Second-order bounds on the electron repulsion of triplet HSeP

HSeP lies in the yz plane, with z pointing from Se to P and H on the +y side. It has Se–H = 1.48 Å, Se–P = 2.25 Å and ∠HSeP = 95°. Ĥ is the Coulomb Hamiltonian of 12 electrons (38 more are frozen) in 9 orbitals: 15a′² 16a′² 17a′² 18a′² 6a″² 19a′¹ 7a″¹ of Hartree–Fock (ROHF) in cc-pVDZ, and the 2 virtual combinations closest to the STO-3G space. Its rounded integrals define a finite-basis problem, not the continuum one. Energies are in Eh, with totals counted from E(ROHF) = −2741.116 Eh. The spin-averaged Fock levels are 15a′ −0.946 (73% on Se), 16a′ −0.714 (72% on P), 17a′ −0.519 (59% on Se), 18a′ −0.413 (56% on Se), 6a″ −0.383 (93% on Se), 19a′ −0.167 (98% on P), 7a″ −0.146 (93% on P), 20a′ 0.230 (56% on P) and 21a′ 0.334. Percentages are uncertified weights of orbitals on atoms and, below, of vectors in excitations i → a of the ROHF determinant (only the largest are listed).

ψ is the lowest of 1722 ³A″ states (in Cs), and A is the electron repulsion, Σ1/r_ij over pairs of the 12 active electrons (in Eh). Operators are projected on these states. Enclose ⟨A⟩ in ψ with a width quadratic in the error of the trial states φ: configuration interaction truncated by excitation rank. A sharp floor under the second level may be used. Bounds are rounded outwards. Widths are taken from the printed bounds; other table entries, intermediate steps and diagnostics use unrounded values.

As exceptions, shares of the width and ratios quoted in the text come from the printed numbers. The bound s on the sine of φ's angle to ψ is rounded up.

On the ³A″ states, verified factorizations give A₋ = 18.05 ≤ A ≤ A₊ = 22.39. The second ³A″ level (89% 18a′ → 19a′), rounded down, is β = 0.102. A verified Cholesky factorization of Ĥ − β plus a rank-one term proves that only ψ lies below it (this step needs the whole matrix, and is not timed below). Let E and a be the means in φ, r = (Ĥ − E)φ, σ = ‖r‖ and f = (A − a)φ. By Temple and Eckart, the sine of φ's angle to ψ is at most s = σ/√(σ² + (β − E)²).

For x ⊥ φ, subtracting [Ĥ, |x⟩⟨φ| − |φ⟩⟨x|] from A leaves ⟨A⟩ unchanged since ψ is an eigenstate (the hypervirial theorem). In φ, the mean becomes a′ = a − 2⟨r, x⟩ and the spread ρ = ‖f − Kx‖, where K is Ĥ − E projected off φ. Splitting ψ along and across φ then puts ⟨A⟩ between a′ ∓ 2sρ + s²(A∓ − a′ ∓ 2σ‖x‖), and solving Kx ≈ f removes the term linear in s.

CISDTQ has E = −0.0403 and σ = 0.005118, so s = 0.005118/√(0.005118² + 0.1423²) ≈ 0.0360. It has a = 19.45003, ‖f‖ = 0.5878 and ⟨r, f⟩ = 1.89×10⁻⁵. On f, K has mean 0.76594 and root mean square 0.79937, so the best multiple is x = (0.76594/0.79937²) f = 1.20 f, with ρ = 0.5878×√(1 − (0.76594/0.79937)²) ≈ 0.168. With x minimizing ρ among m vectors f, Kf, …:
m | ms | ρ | ‖x‖ | a′ | 2sρ | lower | upper
0 | – | 0.588 | 0 | 19.45003 | 0.0423 | 19.405 | 19.497
1 | 8 | 0.168 | 0.705 | 19.44998 | 0.0121 | 19.436 | 19.466
2 | 16 | 0.0769 | 0.807 | 19.45001 | 0.00553 | 19.442 | 19.460
4 | 26 | 0.0204 | 0.856 | 19.45002 | 0.00146 | 19.4467 | 19.4553
8 | 40 | 0.00372 | 0.865 | 19.45001 | 0.000268 | 19.4479 | 19.4541
16 | 61 | 0.000247 | 0.866 | 19.45001 | 1.77×10⁻⁵ | 19.4481 | 19.4539
32 | 100 | 2.39×10⁻⁷ | 0.866 | 19.45001 | 1.72×10⁻⁸ | 19.4481 | 19.4539

At m = 8 the bounds are 19.45001 − 0.000268 − 0.00129×(1.400 + 0.0089) and 19.45001 + 0.000268 + 0.00129×(2.940 + 0.0089). The two terms in ρ are then 8.6% of the width, against 92% at m = 0. The last x is 23% 16a′ → 20a′, 17% 17a′ → 21a′ and 15% 17a′ → 20a′, and its largest contributions to a′ − a are −2.1×10⁻⁵ (16a′ 17a′² 18a′ 6a″ → 7a″ 20a′² 21a′²), 1.1×10⁻⁵ (17a′² 18a′² 6a″ → 7a″ 20a′² 21a′²) and −2.4×10⁻⁶ (15a′ 16a′ 17a′ 18a′ 6a″ → 7a″ 20a′² 21a′²).

Diagonalization gives 19.450014, from which these errors are counted. Each row uses the first m within 15% of its best width (before clipping to A's range), and the last column divides its width by 0.0700, the distance from ROHF's 19.5200 to the uncertified true 19.4500 (A₋ or A₊ marks a bound no better than that):
φ | dimension | σ | s | error of a | of the last a′ | width at m = 0 | m used | lower | upper | relative width
ROHF | 1 | 0.206 | 0.897 | 0.070 | −0.013 | 4.3 | 2 | A₋ | A₊ | 62
CIS | 32 | 0.203 | 0.889 | 0.060 | −0.011 | 4.3 | 2 | A₋ | 22.3 | 61
CISD | 250 | 0.0476 | 0.321 | 0.0031 | −0.00021 | 1.3 | 4 | 19.28 | 19.78 | 7.1
CISDT | 824 | 0.0363 | 0.249 | 0.0019 | −0.00013 | 0.86 | 4 | 19.34 | 19.65 | 4.4
CISDTQ | 1449 | 0.00512 | 0.0360 | 1.5×10⁻⁵ | −1.8×10⁻⁶ | 0.092 | 8 | 19.4479 | 19.4541 | 0.089
CISDTQ5 | 1698 | 0.000392 | 0.00276 | 2.9×10⁻⁷ | <10⁻⁸ | 0.0066 | 16 | 19.450002 | 19.450038 | 0.00051

From CIS to CISDTQ5, s falls 320-fold, the plain width 650-fold and the corrected one 120000-fold. The ROHF value, 19.5199815, is first excluded by CISDTQ, and CISDTQ5 proves that correlation in this space lowers ⟨A⟩ by 0.069943 to 0.069980 Eh.

Changing Se–P from 2.25 Å, with new orbitals, CISDTQ5 gives:
Se–P | ROHF | range | s | m | ρ | a′ | lower | upper
2.00 Å | 20.285 | [18.57, 23.02] | 0.0040 | 16 | 0.00027 | 20.219285 | 20.219257 | 20.219332
2.60 Å | 18.626 | [17.41, 21.68] | 0.0017 | 16 | 0.00025 | 18.547379 | 18.547374 | 18.547388
3.00 Å | 17.804 | [16.76, 21.03] | 0.00096 | 32 | 8.4×10⁻⁷ | 17.7111232 | 17.7111223 | 17.7111263
3.60 Å | 16.866 | [15.95, 20.3] | 0.00036 | 32 | 3.3×10⁻⁶ | 16.7485784 | 16.7485782 | 16.7485789

So ⟨A⟩ falls at each step from 2.00 Å to 3.60 Å.